The three lowest ¹D levels of O⁶⁺, with all forces screened at κ = 0.03

Two electrons move in continuous space around a fixed nucleus of charge 8. In atomic units,
H = p₁²/2 + p₂²/2 − 8exp(−0.03r₁)/r₁ − 8exp(−0.03r₂)/r₂ + exp(−0.03r₁₂)/r₁₂.
The ¹D sector has L = 2, even parity and symmetry in the positions of 1 and 2. Its continuum starts at E∞, the screened 1s energy of O⁷⁺. Enclose its lowest levels E₁ ≤ E₂ ≤ E₃, relative to the binding energies Bₖ = E∞ − Eₖ, taking the bound on E₄ from a homotopy.

Bounds and the final ranges are rounded outwards (lower ends down, upper ends up), but Ritz values along the path to the nearest. Gaps, shortfalls and margins come from the printed numbers, unless stated otherwise.

The start. Dropping exp(−0.03r₁₂)/r₁₂ leaves H(0), two electrons in −8exp(−0.03r)/r. Counting nodes in interval arithmetic gives −31.76067333 ≤ E∞ ≤ −31.76067332. Every other orbital lies above −7.8, and twice that exceeds E∞, so below E∞ one electron stays in 1s. Screening raises a level by between 0 and 0.24:
orbital | Coulomb | screened ≥ | Coulomb + 0.24
3d | −3.55556 | −3.32026 | −3.31556
4d | −2.00000 | −1.76921 | −1.76000
5d | −1.28000 | −1.05486 | −1.04000
6d | −0.88889 | −0.67040 | −0.64889
7d | −0.65306 | −0.44216 | −0.41306
8d | −0.50000 | −0.29742 | −0.26000
9d | −0.39506 | −0.20148 | −0.15506
10d | −0.32000 | −0.13599 | −0.08000
Adding E∞, the lowest ¹D levels of H(0) are at least −35.0810 (1s3d), −33.5299 (1s4d), −32.8156 (1s5d), −32.4311 (1s6d), −32.2029 (1s7d), −32.0581 (1s8d), −31.9622 (1s9d) and −31.8967 (1s10d).

The homotopy. H(t) = H(0) + t exp(−0.03r₁₂)/r₁₂ increases with t, so a lower bound on a level holds for all later t. Each step picks a t at which level j is still under the known bound ρ on level j + 1, and bounds level j by Temple's inequality, Eⱼ ≥ ⟨H⟩ − σ²/(ρ − ⟨H⟩), for a function of 156 terms with variance σ². It starts from H(0)'s level 7, and rounds each bound down:
t | known | ⟨H(t)⟩ | σ² | new
1 | E₇ ≥ −31.9622 | −31.97035 | 1.68e-5 | E₆ ≥ −31.9725
1 | E₆ ≥ −31.9725 | −32.07864 | 1.04e-4 | E₅ ≥ −32.0797
1 | E₅ ≥ −32.0797 | −32.22730 | 0.003746 | E₄ ≥ −32.2527
So the index falls from 7 to 4, and that level's Ritz value at t = 1 is −32.2525.

The lowest Ritz values along the path, in the homotopy's space of 156 terms:
t | E₁ | E₂ | E₃ | E₄ | E₅
0 | −35.0809 | −33.5299 | −32.8155 | −32.4311 | −32.2028
0.25 | −34.8694 | −33.4142 | −32.7442 | −32.3838 | −32.1700
0.5 | −34.6651 | −33.3025 | −32.6754 | −32.3383 | −32.1385
0.75 | −34.4678 | −33.1948 | −32.6091 | −32.2945 | −32.1083
1 | −34.2776 | −33.0910 | −32.5454 | −32.2525 | −32.0794

Temple and Lehmann. Take the bound on E₄ as ρ = −32.2527. No level lies between E₃ and ρ, so (H − E₃)(H + 32.2527) ≥ 0. Any ψ with ⟨H⟩ < −32.2527 and variance σ² then gives E₃ ≥ ⟨H⟩ − σ²/(−32.2527 − ⟨H⟩). Temple's bound uses the third Rayleigh–Ritz function, and Lehmann's the function that maximizes the right-hand side, among
ψ = [w₂²P(Ω) + w₁w₂P(Ω − 2) + w₁²P(Ω − 4)] exp(−8r₁ − 1.4r₂) + [w₂²P(Ω − 2) + w₁w₂P(Ω − 3)] exp(−8r₁ − 8r₂) + (1 ↔ 2),
where wⱼ = xⱼ + iyⱼ, and each P(n) is any polynomial of degree n in r₁, r₂, r₁₂ (absent for n < 0). The table gives the Ritz upper bound, that function's variance, the two lower bounds, and the gap from Lehmann to Ritz.
Ω | terms | Ritz | σ² | Temple | Lehmann | gap/B₃ | seconds
1 | 4 | −1.47 | 347 | – | – | – | 0.08
2 | 12 | −32.545 | 0.00828 | −32.574 | −32.573 | 0.036 | 0.3
3 | 29 | −32.545 | 0.00395 | −32.559 | −32.556 | 0.014 | 0.6
4 | 59 | −32.5453 | 7.91e-4 | −32.5481 | −32.5471 | 0.0023 | 2
5 | 107 | −32.5453876 | 1.003e-4 | −32.54574 | −32.54559 | 2.6e-4 | 4
6 | 177 | −32.5453882 | 9.36e-6 | −32.545421 | −32.545405 | 2.1e-5 | 7
Up to Ω = 1 the Ritz value exceeds −32.2527, so no lower bound is given. Interval arithmetic certifies −32.545405 ≤ E₃ ≤ −32.5453882, and the upper bound gives the scale B₃ ≈ 0.7847.

A certificate of 10 terms:
ψ = (1 − 0.902r₂ + 0.0077r₁₂ + 0.156r₂² − 0.00277r₁₂² + 0.00583r₂³ + 0.000293r₁₂³) w₂² exp(−8r₁ − 1.4r₂) + (−0.685r₂ − 0.254r₁ + 0.933r₁₂) w₂² exp(−8r₁ − 8r₂) + (1 ↔ 2)
has ⟨H⟩ ≈ −32.5448 and σ² ≈ 0.00347. Subtracting 0.00347/0.2921 gives E₃ ≥ −32.557, which is 0.015 B₃ short of the upper bound. Refitting without each term in turn, with unrounded coefficients, multiplies the shortfall by 7.1, 4.3, 1.1, 1.8, 1.1, 1.1, 1.1, 1.1, 1.1, 1.8.

Where the slack in E₃ is. By quadrature, each range of the larger distance holds these shares of the Ritz function's probability and variance:
max(r₁, r₂) | probability at Ω = 5 | σ² at Ω = 2 | σ² at Ω = 5
below 0.06 | < 0.1% | < 0.1% | 0.1%
0.06 to 0.6 | 0.7% | 71.2% | 62.6%
0.6 to 5 | 41.7% | 27.9% | 30.2%
5 to 10 | 57.5% | 0.9% | 6.3%
above 10 | 0.1% | < 0.1% | 0.8%

Level 2. The lower bound on E₃, rounded down, now serves as ρ = −32.546, with
ψ = [w₂²P(Ω) + w₁w₂P(Ω − 2) + w₁²P(Ω − 4)] exp(−8r₁ − 2.3r₂) + [w₂²P(Ω − 2) + w₁w₂P(Ω − 3)] exp(−8r₁ − 8r₂) + (1 ↔ 2).
Ω | terms | Ritz | σ² | Temple | Lehmann | gap/B₂ | seconds
1 | 4 | −32.764 | 0.917 | −37.0 | −34.3 | 1.2 | 0.09
2 | 12 | −33.059 | 0.182 | −33.42 | −33.158 | 0.074 | 0.3
3 | 29 | −33.0886 | 0.0287 | −33.142 | −33.0979 | 0.0070 | 0.6
4 | 59 | −33.09092 | 0.00226 | −33.0951 | −33.09161 | 5.2e-4 | 1
5 | 107 | −33.091031 | 1.34e-4 | −33.09128 | −33.091081 | 3.8e-5 | 3
6 | 177 | −33.0910353 | 6.84e-6 | −33.091048 | −33.0910389 | 2.7e-6 | 8
At Ω = 2, by the unrounded values, Lehmann gives up about 0.013 in ⟨H⟩ to cut σ² from 0.182 to 0.0553. So −33.0910389 ≤ E₂ ≤ −33.0910353, and the upper bound gives the scale B₂ ≈ 1.330.

A certificate of 9 terms:
ψ = (1 − 0.12r₂ − 0.16r₁r₂ + 0.16r₁r₁₂ − 0.16r₂³ + 0.043r₁r₂² − 0.043r₁r₁₂²) w₂² exp(−8r₁ − 2.3r₂) + (−0.16 + 0.73r₁₂) w₂² exp(−8r₁ − 8r₂) + (1 ↔ 2)
has ⟨H⟩ ≈ −33.0823 and σ² ≈ 0.0121. Subtracting 0.0121/0.5363 gives E₂ ≥ −33.105, which is 0.010 B₂ short of the upper bound. Refitted without each term in turn, the shortfall grows by factors of 19, 1.3, 1.5, 1.5, 89, 1.4, 1.4, 1.2, 1.7.

What mattered for E₂. With the space at Ω = 5 restricted in one way at a time, the unrounded bounds lie this far from the unrounded Ritz value at Ω = 6, in units of B₂:
restriction | terms | Ritz above | Lehmann below
full space | 107 | 3.0e-6 | 3.4e-5
without exp(−8r₁ − 8r₂) | 80 | 2.1e-5 | 0.0012
no r₁₂ in P | 48 | 1.2e-4 | 0.011
even powers of r₁₂ in P | 68 | 2.1e-5 | 0.0055
P linear in r₁₂ | 78 | 6.1e-6 | 0.0011
P quadratic in r₁₂ | 95 | 3.2e-6 | 1.2e-4
only the factor w₂² | 76 | 2.4e-5 | 0.0014

Level 1. The lower bound on E₂, rounded down, now serves as ρ = −33.1, with
ψ = [w₂²P(Ω) + w₁w₂P(Ω − 2) + w₁²P(Ω − 4)] exp(−8r₁ − 3.9r₂) + [w₂²P(Ω − 2) + w₁w₂P(Ω − 3)] exp(−8r₁ − 8r₂) + (1 ↔ 2).
Ω | terms | Ritz | σ² | Temple | Lehmann | gap/B₁ | seconds
0 | 1 | −33.0 | 7.77 | – | – | – | 0.06
1 | 4 | −34.047 | 1.66 | −35.8 | −34.90 | 0.34 | 0.1
2 | 12 | −34.247 | 0.446 | −34.64 | −34.311 | 0.025 | 0.4
3 | 29 | −34.2746 | 0.0685 | −34.333 | −34.2799 | 0.0021 | 0.9
4 | 59 | −34.27735 | 0.00685 | −34.2832 | −34.27773 | 1.5e-4 | 2
5 | 107 | −34.277544 | 4.96e-4 | −34.27797 | −34.277570 | 1.0e-5 | 4
6 | 177 | −34.2775548 | 3.00e-5 | −34.277581 | −34.2775569 | 8.3e-7 | 8
Up to Ω = 0 the Ritz value exceeds −33.1, so no lower bound is given. At Ω = 2, by the unrounded values, Lehmann gives up about 0.030 in ⟨H⟩ to cut σ² from 0.446 to 0.104. So −34.2775569 ≤ E₁ ≤ −34.2775548, and the upper bound gives the scale B₁ ≈ 2.517.

A certificate of 8 terms:
ψ = (r₂ − 0.56r₂² − 0.08r₁r₂ + 0.012r₂r₁₂ + 0.079r₁r₁₂ + 0.55r₂³) w₂² exp(−8r₁ − 3.9r₂) + (0.21 + 0.13r₁₂) w₂² exp(−8r₁ − 8r₂) + (1 ↔ 2)
has ⟨H⟩ ≈ −34.2616 and σ² ≈ 0.0303. Subtracting 0.0303/1.1616 gives E₁ ≥ −34.288, which is 0.0041 B₁ short of the upper bound. Refitted without each term in turn, the shortfall grows by factors of 53, 5.2, 1.5, 1.1, 1.5, 15, 8.3, 1.4.

Uncertified moments of three trial functions for E₁, where a cusp is the mean logarithmic slope of ψ at contact:
function | Ritz, Ω = 2 | Lehmann, Ω = 2 | Ritz, Ω = 6
⟨r₁⟩ = ⟨r₂⟩ | 0.7946 | 0.7456 | 0.8445
⟨r₁₂⟩ | 1.415 | 1.318 | 1.514
⟨1/r₁₂⟩ | 0.8129 | 0.8723 | 0.7764
cusp in r₁ (Kato's value: −8) | −7.995 | −7.998 | −8.000

What the starting level buys:
start at t = 0 | steps in t | E₄ ≥ | margin over E₃'s upper bound, in B₃
E₄ ≥ −32.4311 | none | −32.4311 | 0.15
E₅ ≥ −32.2029 | 1 | −32.2534 | 0.37
E₆ ≥ −32.0581 | 1, 1 | −32.2528 | 0.37
E₇ ≥ −31.9622 | 1, 1, 1 | −32.2527 | 0.37
E₈ ≥ −31.8967 | 0.975, 1, 1, 1 | −32.2527 | 0.37

What follows. One unit of energy is about 27.211 eV, and the approximate values come from the lower ends. The last 2 columns show how far each lower bound falls short of the best upper one, divided by that level's scale.
k | Bₖ | ≈ Bₖ in eV | H(0) | Lehmann
1 | 2.5168814 to 2.5168836 | 68.5 | 0.32 | 8.3e-7
2 | 1.3303619 to 1.3303656 | 36.2 | 0.33 | 2.7e-6
3 | 0.7847148 to 0.7847317 | 21.4 | 0.34 | 2.1e-5
The fourth ¹D level is bound by at most 0.50.